Bounds on BeLiHe⁷⁺ (line with spacings R and 3R/2, R = 0.8 bohr) carried over from other molecules

Two electrons move in the continuum around fixed nuclei: Be, Li and He lie on a line in that order, with spacings R and 3R/2, where R = 0.8. In atomic units Ĥ = h₁ + h₂ + 1/r₁₂, with h = −∇²/2 − 4/r_Be − 3/r_Li − 2/r_He. Energies omit the nuclear repulsion, 12/0.8 + 6/1.2 + 8/2 = 24. The point group is C∞v, of whose rotations about the z axis only multiples of 45° are used to sort the states. How well do certified results for other charges and sizes bound the energy E of its lowest singlet and triplet, with no new integral?

Bounds are rounded outwards (lower ones down, upper ones up), with L/κ and its weighted sum rounded down and the cost of missing charge up. Percentages come from the printed numbers.

Let another molecule have the certified lower bound L, and fit on some of these centres when enlarged κ times. Scaling gives κT − ΣZ/r + 1/r₁₂ ≥ L/κ with its charges Z, where T is the kinetic energy. From a library of solved molecules of comparable charge and size, a linear program picks some, with weights w that use no more repulsion than Ĥ has (Σw ≤ 1), and leave a share t = 1 − Σwκ ≥ 0 of T. If charges totalling z are missing once w is rounded down, they and tT are bounded like a hydrogenic atom, which costs z²/t for singlets and 5z²/(8t) for triplets. Then E is at least Σ wL/κ less that cost. Each row names a molecule, its charges and the centres that it is put on, and κ is the first two centres' distance here over that in the molecule (rounded up if irrational).

singlets of diatomics | L | κ | Z at Be | Z at Li | Z at He | L/κ | w
Li₂⁴⁺ (3, 3) on Be, Li | −13.512 | 0.8/1.25 = 0.64 | 3 | 3 | 0 | −21.113 | 0.562
C₂¹⁰⁺ (6, 6) on Be, He | −44.857 | 2/1.25 = 1.6 | 6 | 0 | 6 | −28.036 | 0.051
C₂¹⁰⁺ (6, 6) on Be, He | −43.354 | 2/1.5 = 4/3 | 6 | 0 | 6 | −32.516 | 0.198
N₂¹²⁺ (7, 7) on Be, Li | −79.698 | 0.8/0.5 = 1.6 | 7 | 7 | 0 | −49.812 | 0.116
N₂¹²⁺ (7, 7) on Li, He | −65.942 | 1.2/0.8 = 1.5 | 0 | 7 | 7 | −43.962 | 0.071
weighted sum |  | 0.99738 | 3.992 | 2.995 | 1.991 | −28.6331 | 0.998

With z = 0.008 + 0.005 + 0.009 and t = 0.00262, E ≥ −28.6331 − 0.1848 = −28.8179.

singlets of up to three centres | L | κ | Z at Be | Z at Li | Z at He | L/κ | w
LiHe₂⁵⁺ (3, 2, 2) on Be, Li, He | −13.514 | 0.8/1 = 0.8 | 3 | 2 | 2 | −16.893 | 0.25
Li₂He⁶⁺ (3, 2, 3) on Be, Li, He | −14.731 | 0.8/1 = 0.8 | 3 | 2 | 3 | −18.414 | 0.5
NC¹¹⁺ (7, 6) on Be, Li | −72.125 | 0.8/0.5 = 1.6 | 7 | 6 | 0 | −45.079 | 0.25
weighted sum |  | 1 | 4 | 3 | 2 | −24.7000 | 1

No charge is missing, so E ≥ −24.7000. From above, the library's best singlet trial function for this shape, that of LiHe₂⁵⁺ (3, 2, 2) on Be, Li, He, with κ = 0.8, has T ≤ 6.957, 1/r₁₂ ≤ 1.392 and Σ1/r ≥ 4.737 at Be, 2.869 at Li and 0.954 at He, so E ≤ 6.957/0.8² + (1.392 − 4·4.737 − 3·2.869 − 2·0.954)/0.8 ≤ −24.218.

triplets of diatomics | L | κ | Z at Be | Z at Li | Z at He | L/κ | w
Li₂⁴⁺ (3, 3) on Be, Li | −12.860 | 0.8/1.25 = 0.64 | 3 | 3 | 0 | −20.094 | 0.506
CB⁹⁺ (6, 5) on Li, Be | −46.157 | 0.8/0.6 = 4/3 | 5 | 6 | 0 | −34.618 | 0.14
C₂¹⁰⁺ (6, 6) on Be, He | −43.352 | 2/1.5 = 4/3 | 6 | 0 | 6 | −32.514 | 0.261
N₂¹²⁺ (7, 7) on Be, Li | −73.831 | 0.8/0.5 = 1.6 | 7 | 7 | 0 | −46.145 | 0.029
N₂¹²⁺ (7, 7) on Li, He | −65.329 | 1.2/0.8 = 1.5 | 0 | 7 | 7 | −43.553 | 0.061
weighted sum |  | 149461/150000 | 3.987 | 2.988 | 1.993 | −27.4952 | 0.997

With z = 0.013 + 0.012 + 0.007 and t = 539/150000, E ≥ −27.4952 − 0.1782 = −27.6734.

triplets of up to three centres | L | κ | Z at Be | Z at Li | Z at He | L/κ | w
LiHe₂⁵⁺ (3, 2, 2) on Be, Li, He | −12.192 | 0.8/1 = 0.8 | 3 | 2 | 2 | −15.240 | 0.125
Li₂He⁶⁺ (3, 3, 2) on Be, Li, He | −15.733 | 0.8/1 = 0.8 | 3 | 3 | 2 | −19.667 | 0.25
Li₃⁷⁺ (3, 3, 3) on Be, Li, He | −19.172 | 0.8/0.8 = 1 | 3 | 3 | 3 | −19.172 | 0.25
BeHe₂⁶⁺ (4, 2, 2) on Be, Li, He | −16.608 | 0.8/1 = 0.8 | 4 | 2 | 2 | −20.760 | 0.25
FC¹³⁺ (9, 6) on Be, Li | −90.331 | 0.8/0.4 = 2 | 9 | 6 | 0 | −45.166 | 0.125
weighted sum |  | 1 | 4 | 3 | 2 | −22.4505 | 1

No charge is missing, so E ≥ −22.4505. From above, the library's best triplet trial function for this shape, that of LiHeH⁴⁺ (3, 2, 1) on Be, Li, He, with κ = 0.64, has T ≤ 7.371, 1/r₁₂ ≤ 0.745 and Σ1/r ≥ 3.860 at Be, 2.974 at Li and 0.864 at He, so E ≤ 7.371/0.64² + (0.745 − 4·3.860 − 3·2.974 − 2·0.864)/0.64 ≤ −21.605.

Solving this system directly shows the losses. In brackets is each bound's distance from the direct upper bound, relative to the ionization energy (the ion's ground energy, from a separate trial function, less this level's upper bound: −13.199 + 24.353 = 11.154 for ¹Σ⁺, −13.199 + 21.860 = 8.661 for ³Σ⁺):

spin | direct enclosure | direct, without electron repulsion | carried lower bounds | carried upper bound
singlet | [−24.3533271, −24.3532718] | −26.414 (18%) | −28.8179 (40%), −24.7000 (3.1%) | −24.218 (1.2%)
triplet | [−21.860977, −21.860858] | −23.023 (13%) | −27.6734 (67%), −22.4505 (6.8%) | −21.605 (3.0%)

The carried bounds alone put the triplet at least 1.7675 above the singlet.